A two-dimensional exciton moving across a magnetic field

An electron and a hole with mass ratio m_h/m_e = 1 have pseudomomentum K = 5 across a field B = 10, which puts their guiding centres K/B = 0.5 apart. In units with reduced mass and Coulomb coupling 1, their relative motion has H = ½p² + 12.5(x − 0.5)² + 12.5y² − 1/r. Enclose E, the lowest level with odd parity under y → −y, in the 2D continuum.

Bounds, including intermediate ones, are rounded outwards (lower ones down, upper ones up). Gaps and percentages come from the printed numbers.

Expanded, H = H₀ − 1/r with H₀ = ½p² + 12.5r² − 12.5x + 3.125. Its normal modes have Ω = 5 along x; Ω = 5 along y, with one quantum of 5 for the odd parity. So its spectrum in the sector starts at E₀ = 10.

Dropping the harmonic terms leaves the Coulomb level n = 3/2, so E ≥ −2/9. Giving 0.095p² to the attraction puts its level n = 3/2 at −(2/9)/0.19. Then H₀ − 0.095p² starts at 10·√0.81 ≥ 9.000. Together, E ≥ 7.830. From above, the trial function r e^(−λr) with n, abs(m) = 3/2, 1 has ⟨H⟩ = 0.5λ² − (2/3)λ + 3.125 + 62.5/λ², and λ = 3.5 gives E ≤ 12.019.

To prove E ≥ ε, show that H − ε has no negative eigenvalue. For a share t of the kinetic energy, write H − ε = [t(p² + λ²)/2 − 1/r] + W. The bracket is diagonal in the Sturmians, which are Coulomb functions with the common exponent λ and ⟨1/r⟩ = 1. Its entries are tλn − 1, with n = radial nodes + |m| + ½, so only the first few are negative. If W ≥ 0, then W ≥ WP(PWP)⁻¹PW for any projector P (Aronszajn), and with P on a few Sturmians that leaves a finite matrix. For one function φ, with w = ⟨s, Wφ⟩ on each Sturmian s, the determinant changes sign, so that one negative eigenvalue is lifted, if ⟨φ, Wφ⟩ + Σw²/(tλn − 1) < 0. Sturmians left out of a table have w = 0.

Take t = 0.114, λ = 4.5 and ε = 8.25. Then H₀ − 0.057p² starts at 10·√0.886 ≥ 9.4127. That is at least ε + tλ²/2 = 9.40425, so W ≥ 0. For the single Sturmian φ with n, abs(m) = 3/2, 1,
  Wφ = [5.9805/r − 15.25 + 12.5r² − 12.5x]φ.
The table has each operator's element between s and φ at λ = 1. By scaling, w is their sum with the weights −15.25/4.5 ≈ −3.3889, 12.5/4.5³ ≈ 0.13717 and −12.5/4.5² ≈ −0.61728, plus 5.9805 for s = φ.
s (n, abs(m)) | overlap | r² | x | w | tλn − 1 | w²/(tλn − 1)
3/2, 1 | 3/2 | 15/2 | 0 | 1.926 | −0.2305 | −16.09
5/2, 1 | −√3/2 | −15√3/2 | 0 | 1.153 | 0.2825 | 4.706
5/2, 2 | 0 | 0 | 5√3/4 | −1.336 | 0.2825 | 6.318
7/2, 1 | 0 | 15√6/4 | 0 | 1.260 | 0.7955 | 1.996
7/2, 2 | 0 | 0 | −√15/4 | 0.5977 | 0.7955 | 0.4491
9/2, 1 | 0 | −3√10/4 | 0 | −0.3253 | 1.3085 | 0.08087
The last column and ⟨φ, Wφ⟩ = 1.926 add up to −0.61 < 0. That lifts the bracket's only negative entry, so E ≥ 8.25.

Now P takes all Sturmians with n ≤ N. The upper bound is Rayleigh–Ritz's in the same shells, with its own λ, and both are checked in interval arithmetic.
N | functions | λ | t | lower | upper | gap/binding | seconds, given λ
3/2 | 1 | 4.5 | 0.114 | 8.25 | 12.1 | 2.4 | 0.03
5/2 | 3 | 5.5 | 0.082 | 8.34 | 9.6 | 0.80 | 0.03
7/2 | 6 | 6.5 | 0.0615 | 8.386 | 8.81 | 0.27 | 0.03
11/2 | 15 | 6.5 | 0.06041 | 8.4170 | 8.462 | 0.028 | 0.02
15/2 | 28 | 6.5 | 0.06031 | 8.41950 | 8.4231 | 0.0023 | 0.03
21/2 | 55 | 6.5 | 0.06031 | 8.41971 | 8.419867 | 9.9e-5 | 0.04
29/2 | 105 | 6.5 | 0.0603 | 8.419812 | 8.4198299 | 1.1e-5 | 0.08
41/2 | 210 | 12 | 0.02 | 8.41982968767 | 8.41982968854 | 5.5e-10 | 0.07
The binding energy obeys 1.58017031146 ≤ E₀ − E ≤ 1.58017031233, and relative gaps use its lower end. The earlier lower bounds fall short of the best upper one by 547% (free atom), 37% (shared kinetic energy) and 11% (one-function projection).

Keeping only the lowest angular momenta, at N = 29/2 and the same λ, with t searched afresh:
max abs(m) | its weight in ψ at N = 41/2 (uncertified) | lower | upper
1 | 0.6210 | 8.20 | 11.1
2 | 0.3089 | 8.398 | 9.03
3 | 0.0618 | 8.418 | 8.53
4 | 0.0076 | 8.4197 | 8.433
5 | 6.7e-4 | 8.41971 | 8.4210

The best Ritz function's moments (uncertified), with the first trial's in brackets, are ⟨1/r⟩ ≈ 1.65 (2.33), ⟨x²⟩ ≈ 0.294 (0.102), ⟨y²⟩ ≈ 0.282 (0.306) and ⟨x⟩ ≈ 0.441 (0).

Varying K/B, which leaves E₀ the same:
K/B | binding at least | at most
0.05 | 2.0450 | 2.0451
0.3 | 1.8561 | 1.8562
0.5 | 1.5801 | 1.5802
0.65 | 1.3616 | 1.3617

The sector's lowest level of H + gx is concave in g, and its slope is the mean ⟨x⟩. So the chords between lower bounds at ±g and E ≤ 8.41982968854 enclose that mean.
g | lower at g | lower at −g | mean ≥ | ≤
4 | 9.87368510234 | 6.33229269240 | 0.36 | 0.53
0.4 | 8.59297541014 | 8.24033366014 | 0.432 | 0.449
0.04 | 8.43742925789 | 8.40216661300 | 0.4399 | 0.4416
The exciton's velocity is dE/dK = 2.5·(0.5 − ⟨x⟩), so 0.1460 ≤ dE/dK ≤ 0.1503, against 1.25 without the field.